Stark shift of 3-chloropropene at 60 kV/cm

Treat 3-chloropropene (SMILES C=CCCl), with the dihedral Cl–C–C–C near 120°, as a rigid rotor with principal axes a, b and c, ignoring nuclear spin and any torsion or inversion (whose tunnelling can average away a component of a real dipole). Its calculated dipole (B3LYP/def2-SVPD) is 1.87 D along the a axis, 0.97 D along the b axis and 0.12 D along the c axis. With no angular momentum about the field, a state is a function of the field's direction n = (x, y, z) in the frame (a, b, c). In GHz, with its rounded rotational constants, a coupling of 0.5034 per D·kV/cm and L = −i n×∇ on the unit sphere,

H = 21.73 L_x² + 2.739 L_y² + 2.655 L_z² − 56.5x − 29.3y − 3.6z.

Bound its lowest eigenvalue E, and how well 60 kV/cm orients the dipole. All claims are about this model, not about experiment.

Bounds, including derived ones and any figure marked "at least", are rounded outwards (lower ones down, upper ones up), and the field term's minimum is rounded down. Gaps and percentages come from the printed bounds.

The field term alone gives E ≥ −63.7472. To use the kinetic energy, take Barta's bound E ≥ min Hψ/ψ with ψ = exp(k·n). The linear part of this local energy is (5.394k_x − 56.5)x + (24.385k_y − 29.3)y + (24.469k_z − 3.6)z, and the rest is −21.73(n×k)_x² − 2.739(n×k)_y² − 2.655(n×k)_z². Cancelling the linear part, with k ≈ (10.5, 1.2, 0.147), proves E ≥ −333, worse than before. The better choice k = (2.5, 0.66, 0.08) has

Hψ/ψ ≈ −43.015x − 13.206y − 1.642z − 1.174x² + 8.762xy + 1.096xz − 16.733y² + 2.295yz − 26.584z².

Add 26.77(x² + y² + z² − 1), which is zero, and complete the squares:

25.6(x + 0.1712y + 0.0214z − 0.8403)² + 9.287(y + 0.1134z − 0.3146)² + 0.05442(z − 0.5415)² − 45.777.

Done in exact fractions, this gives E ≥ −45.78.

From above, k = (2.96, 0.77, 0.09) has |⟨n⟩| = coth 2|k| − 1/(2|k|) = 0.8366023, with |k| = 3.059837, and energy (0.8366023/3.059837)(2.697·2.96² + 12.1925·0.77² + 12.2345·0.09² − 56.5·2.96 − 29.3·0.77 − 3.6·0.09). Hence E ≤ −43.518.

For a convergent ladder, keep the spherical harmonics up to J, and within the rest replace the field term by its minimum, about −63.7472. That lowers H and leaves only shell J + 1 coupled; higher shells lie above 2.655(J + 2)(J + 3) − 63.7472. At J = 0 the coupled levels solve E = −56.5²/[3(−58.35 − E)] − 29.3²/[3(−39.36 − E)] − 3.6²/[3(−39.28 − E)], and the bound is the least of all these.

J | lower | Ritz (upper) | gap/|E| | time
0 | −75 | 0 | 172% | 4 ms
1 | −65 | −32 | 76% | 4 ms
2 | −52 | −41 | 25% | 5 ms
3 | −44.12 | −43.29 | 1.9% | 6 ms
4 | −43.600 | −43.560 | 0.092% | 7 ms
5 | −43.5818 | −43.5804 | 0.0032% | 8 ms
6 | −43.581313 | −43.581281 | 7.3×10⁻⁵% | 10 ms
7 | −43.581304 | −43.581303 | 2.3×10⁻⁶% | 10 ms

So the exponentials miss E by 5.0% from below and 0.15% from above, and the ladder passes them at J = 3 and J = 4. Second-order perturbation theory, −(56.5²/5.394 + 29.3²/24.385 + 3.6²/24.469)/3 = −209, is too low by at least 160. Harmonic libration about the field, with quanta 18.40 and 29.47, gives half their sum less 63.7472, or −39.81, too high by at least 3.7. Taken alone, the dipole along a gives [−40.421, −40.420], the dipole along b gives [−9.6144, −9.6143] and the dipole along c gives [−0.17587, −0.17586]; their sum is too low by at least 6.6.

E is concave in the field, and its slope against the relative field is −√(56.5² + 29.3² + 3.6²)⟨cos⟩, for the angle between dipole and field. At 59.4 and 60.6 kV/cm it is at least −43.06132 and −44.10186, against at most −43.5813 midway. So (−43.06132 + 43.5813)/0.01 ≤ √(56.5² + 29.3² + 3.6²)⟨cos⟩ ≤ (−43.5813 + 44.10186)/0.01, and for 3-chloropropene ⟨cos⟩ lies in [0.81569, 0.81661]. The last Ritz state has ⟨n⟩ = (0.808, 0.214, 0.026), uncertified, for a dipole along (0.886, 0.46, 0.056). The next eigenvalue of this H, 5.394 above E without a field, lies in [−18.11709, −18.11703] by the last row's matrices, which is 25.4642 to 25.4643 above it.

Gaps and ratios use the printed bounds unless stated. Intermediate decimals and uncertified values are each rounded from full precision. The comparisons with E use the table's best bounds, which are tighter than the worked exponentials'.